Quantum bond vibrations in a C₁₈H₁₄ skeleton with two six-membered rings and one eight-membered ring

In a Su–Schrieffer–Heeger model without Coulomb terms, 18 π electrons in all, each of spin ½, move on 18 carbon atoms, bonded along 1–2–3–4–5–6–7–8–1, 5–12–13–14–15–16–17–18–13, 6–9–10–11–12. The one-electron matrix h has −t on each of the 20 bonds, and each t is the coordinate of its own untruncated oscillator, with the potential (t − 1)²/κ and the quantum ω. In units of an unstrained bond's hopping, κ = 0.8 and ω = 0.2. Enclose the ground energy E, counted from the free oscillators' zero-point energy.

Bounds are rounded outwards (lower ones down, upper ones up), and both terms of a bond's energy are rounded so as to lower it. The tables' gaps come from the printed numbers.

At t = 1, det(x + h) = (x − 1)(x + 1)(x¹⁶ − 19x¹⁴ + 145x¹² − 574x¹⁰ + 1266x⁸ − 1542x⁶ + 946x⁴ − 221x² + 4). The occupied Hückel levels are −2.401, −2.052, −1.749, −1.542, −1.287, −1.191, −1.000, −0.699, −0.140, which before rounding give −24.125. A Lewis structure that doubles 1–2, 3–4, 5–12, 6–9, 7–8, 10–11, 13–18, 14–15, 16–17, at t = 1.8, gives E ≤ −9·2.8 = −25.2.

At any geometry the electrons' energy is at least −tr|X|, with X = h − μ, and tr|X| ≤ tr(A + XA⁻¹X)/2 for every matrix A > 0. That is quadratic in the t's, so H lies above a set of softened harmonic oscillators. For μ = 0 and a diagonal A, each atom adds −A/2. A bond gains −ct², with c the mean of 1/A on its two atoms, and its ground energy is −c/(1 − κc) + (ω/2)(√(1 − κc) − 1).
A = 2.3, as in McClelland's bound, gives E ≥ −18·1.15 − 20(0.6667 + 0.0193) = −34.42. Better, take A = 2.2 on the 14 atoms with two bonds and 2.6 on the four atoms with three bonds:
eleven bonds of type 2–2: c = 5/11, 1 − κc = 7/11, energy −0.7143 − 0.0203
six bonds of type 2–3: c = 60/143, 1 − κc = 95/143, energy −0.6316 − 0.0185
three bonds of type 3–3: c = 5/13, 1 − κc = 9/13, energy −0.5556 − 0.0168
So E ≥ −(14·2.2 + 4·2.6)/2 − 11·0.7346 − 6·0.6501 − 3·0.5724 = −34.2984.

From above, relaxing the bonds to t = 1 + κp, with p the bond order, moves the levels to −3.48, −3.07, −2.64, −2.28, −1.87, −1.78, −1.54, −1.09, −0.56, at an elastic cost of 6.298. From the unrounded levels, that determinant gives E ≤ −30.334, and mixing in states with one phonon and one electron–hole pair gives E ≤ −30.461 (30 ms). The unrounded levels' HOMO–LUMO gap goes from 0.281 to 1.112. The tables give upper minus lower bound relative to the upper bound's gain over Hückel, here 6.336. The choice A = |X|, with μ at the Fermi level, makes the inequality exact at one geometry. At the relaxed one its diagonal is 1.93, 1.93, 1.95, 1.91, 2.20, 2.25, 1.90, 1.96, 1.96, 2.03, 1.97, 2.24, 2.30, 1.99, 2.05, 2.02, 2.05, 1.99. The first two rows are worked above, and each later bound is a separate certificate with a full matrix A.
A | E ≥ | gap
a number | −34.42 | 62%
by number of bonds | −34.2984 | 61%
|X| with every t ≈ 1.48 | no bound: the oscillators are unstable | undefined
|X| at the relaxed geometry | −30.971 | 8.0%
optimized (8 ms) | −30.954 | 7.8%

At the relaxed geometry the comparison potential touches the true one and is convex, so for classical nuclei that geometry is the global minimum (to 10⁻⁶ in energy). The optimized A leaves frequencies of 0.43 to 0.83 times ω. Against the determinant it loses 0.620, 2.7% of that in the potential's minimum and 97.3% in zero-point energy, while the phonon admixture gains 0.127. Uncertified:
bonds | Hückel p | relaxed t | mean t in the lower bound
1–2 | 0.79 | 1.70 | 1.63
1–8 | 0.45 | 1.27 | 1.33
2–3 | 0.45 | 1.28 | 1.34
3–4 | 0.81 | 1.71 | 1.64
4–5 | 0.39 | 1.25 | 1.30
5–6 | 0.55 | 1.47 | 1.43
5–12 | 0.61 | 1.51 | 1.47
6–7 | 0.37 | 1.24 | 1.29
6–9 | 0.66 | 1.54 | 1.51
7–8 | 0.82 | 1.71 | 1.65
9–10 | 0.61 | 1.50 | 1.50
10–11 | 0.70 | 1.56 | 1.54
11–12 | 0.57 | 1.48 | 1.47
12–13 | 0.39 | 1.26 | 1.27
13–14, 13–18 | 0.61 | 1.50 | 1.49
14–15, 17–18 | 0.68 | 1.54 | 1.54
15–16, 16–17 | 0.66 | 1.53 | 1.52

one change | range of relaxed t | E ≥, relaxed A | E ≥, optimized A | E ≤ | gap
ω = 0.03 | as above | −30.430 | −30.430 | −30.355 | 1.2%
ω = 0.3 | as above | −31.289 | −31.252 | −30.517 | 11%
ω = 0.5 | as above | −31.924 | −31.823 | −30.616 | 19%
ω = 1 | as above | −33.513 | −33.146 | −30.816 | 35%
κ = 0.1 | 1.04 to 1.08 | −25.020 | −25.016 | −24.914 | 13%
κ = 0.2 | 1.07 to 1.17 | −25.894 | −25.885 | −25.703 | 12%
κ = 0.3 | 1.10 to 1.26 | −26.755 | −26.742 | −26.493 | 11%
κ = 1.2 | 1.33 to 2.09 | −34.307 | −34.290 | −33.661 | 6.6%
κ = 1.5 | 1.39 to 2.39 | −36.805 | −36.787 | −36.074 | 6.0%